Counting the vibrational levels of ²⁰³Tl⁺–⁴He

Let ρ = r/(3.3 Å) > 0 be the scaled separation in ²⁰³Tl⁺–⁴He, and u = 1/ρ. Without rotation, in cm⁻¹,

H = −B d²/dρ² + V, B = 0.3944, V = −76u⁴ − 159u⁶ − 11u⁸ + 135u¹⁰.

B belongs to the reduced mass 3.925 daltons. V was fitted to counterpoise-corrected CCSD(T) energies in a diffuse triple-zeta basis from 2.9 to 6.3 Å (rms error 1% of the depth), so its coefficients are not the true long-range constants. The rounded numbers define H, whose continuum starts at 0.

Bound the number N of negative eigenvalues, and the scattering length of this model. All claims are about this model, not about experiment.

Bounds on the scattering length, and figures marked "at least" or "at most", are rounded outwards (lower ones down, upper ones up).

The substitution ψ(ρ) = ρφ(u) turns ⟨H⟩/B into ∫(φ′² + qφ²)du, where bound states have φ(0) = 0, and

q = V/(Bu⁴) ≈ −192.7 − 403.1u² − 27.89u⁴ + 342.3u⁶.

The long tail is now a finite well, since q ≥ 0 beyond u ≈ 1.14427. Bargmann's bound is the integral of u|q| over that well, about 126.16 + 172.79 + 10.43 − 125.76 = 183.62, so N ≤ 183.

The curve Au⁶ − Cu⁴ is solvable at zero energy, by u·exp(−√(A/B)u²/2) times Laguerre polynomials, and gains a level each time C/√(AB) passes 3, 7, 11, …. It lies under V for A = 150 and C = 264.6, as 188.6 − 309u² − 11u⁴ + 135u⁶ ≥ 0. Then C/√(AB) = 34.40, so N ≤ 8.

By Sturm's oscillation theorem, N is the number of nodes of the solution of φ″ = qφ that decays into the repulsive wall; it need not vanish at u = 0. Enclose q between staircases and integrate from a point beyond which q ≥ 0. The higher staircase, started with φ = 0, raises H and can only lose nodes. The lower one, started with φ′ = 0, can only gain them. On 5 steps of 0.23, with the phase 0.23√(−q) of each step in units of π:

u | q at most | phase | nodes so far | q at least | phase | nodes so far
1.15 to 0.92 | 18 | – | 0 | −347 | 1.36 | 1
0.92 to 0.69 | −346 | 1.36 | 1 | −373 | 1.41 | 3
0.69 to 0.46 | −276 | 1.22 | 3 | −355 | 1.38 | 4
0.46 to 0.23 | −214 | 1.07 | 4 | −277 | 1.22 | 5
0.23 to 0 | −192 | 1.01 | 5 | −215 | 1.07 | 6

These staircases give 5 ≤ N ≤ 6. Once the two counts agree, no level crosses zero between the staircases, and the scattering length −3.3φ′(0)/φ(0) Å lies between theirs. Starting from u = 1.5:

steps | N | scattering length (Å) | time
16 | 5 to 6 | no bound | 20 ms
64 | 6 | [53, 369] | 70 ms
256 | 6 | [85, 128] | 10 ms
1024 | 6 | [98, 109] | 50 ms
4096 | 6 | [101.8, 104.4] | 200 ms
16384 | 6 | [102.79, 103.44] | 700 ms

So ²⁰³Tl⁺–⁴He has exactly 6 vibrational levels in this model. Bargmann's integral is 30.6 times that, and the solvable curve has 2 too many. The semiclassical count, the integer part of ∫√(−q)du/π + 1/4 = 6.135, is right. Gribakin and Flambaum's estimate of the length is −45.8092 tan 5.6352925π = 101.21 Å, which is too low by at least 1.5 Å. Some other isotopes, with 16384 steps:

pair | B | semiclassical | N | scattering length (Å)
²⁰³Tl⁺–³He | 0.5209 | 5.37 | 5 | [17.417, 17.511]
²⁰⁵Tl⁺–³He | 0.5209 | 5.37 | 5 | [17.417, 17.511]
²⁰⁵Tl⁺–⁴He | 0.3943 | 6.14 | 6 | [102.16, 102.80]

Gaps and ratios use the printed bounds unless stated. Intermediate decimals and uncertified values are each rounded from full precision.